Extinction rate of a population with threshold infection

Each site of an infinite chain is empty (0) or holds a particle (1). Strings of adjacent sites change as follows:
1 → 0 at rate 1
100 → 110, 001 → 011 and 101 → 111 at rate 0.25 each
Bound the gap α above the empty state: the supremum of the rates at which the mean particle number decays exponentially from every finite start.

Bounds are rounded outwards (lower ones down, upper ones up). Percentages come from the printed bounds.

Let [w] count the occurrences of a pattern w, with * for any site, and let a prime denote the expected rate of change. Empty sites can be eliminated, as in [10] = [1] − [11]. Then
[1]′ = −0.5[1] − 0.5[11] − 0.25[1*1] + 0.25[111]
[11]′ = 0.5[1] − 2.5[11]

Lower bounds. These equations need not close. It is enough to find a combination F, at least a multiple of the particle number, with F′ ≤ −γF in every finite configuration; then α ≥ γ.
- F = [1] has F′ = −0.5[1] − 0.5[11] − 0.25[1*1] + 0.25[111]. On the configurations 1, 11, 101, 111, 1001, 1011, 1101, 1111, −F′/F is 0.50, 0.75, 0.63, 0.83, 0.50, 0.75, 0.75, 0.88. In general −F′ − 0.5F = 0.5[11] + 0.25[101] ≥ 0, so α ≥ 0.5.
- F = 15[1] − 4[11] = 11[1] + 4[01] has F′ = −9.5[1] + 2.5[11] − 3.75[1*1] + 3.75[111]. On the configurations 1, 11, 101, 111, 1001, 1011, 1101, 1111, −F′/F is 0.63, 0.63, 0.76, 0.64, 0.63, 0.73, 0.73, 0.64. In general −F′ − 0.63F = 0.05[1] + 0.02[11] + 3.75[101] ≥ 0, so α ≥ 0.63.

Upper bounds. Ending the process once its particles span more than 3 sites only speeds the decay. The shapes 1, 11, 101, 111 then have the generator G = [[−1.5,0.5,0,0], [2,−2.5,0,0.5], [2,0,−2.75,0.25], [0,2,1,−3.5]]. The vector f = (17, 26, 20, 26) has −Gf = (12.5, 18, 14.5, 19) ≤ 0.736f, so α ≤ 0.736. Widths 2, 4, 6, 9, 12 with f optimized give 0.882, 0.670, 0.6463, 0.64311, 0.642976 (the last in 4 s).

An F with F′ ≥ −γF likewise gives α ≤ γ. Linear programs over the patterns up to each length, verified in integers, give:
length | α ≥ | α ≤ | seconds
1 | 0.500 | 1.00 | 0.2
2 | 0.6339 | 0.825 | 0.2
3 | 0.64231 | 0.691 | 0.2
4 | 0.642890 | 0.659 | 0.2
5 | 0.642950 | 0.6480 | 0.3
6 | 0.642960 | 0.6447 | 0.6
8 | 0.642960 | 0.64316 | 10

So 0.642960 ≤ α ≤ 0.642976, a width of 0.0025% of the upper bound. Counts of single sites reach 78% of the upper bound.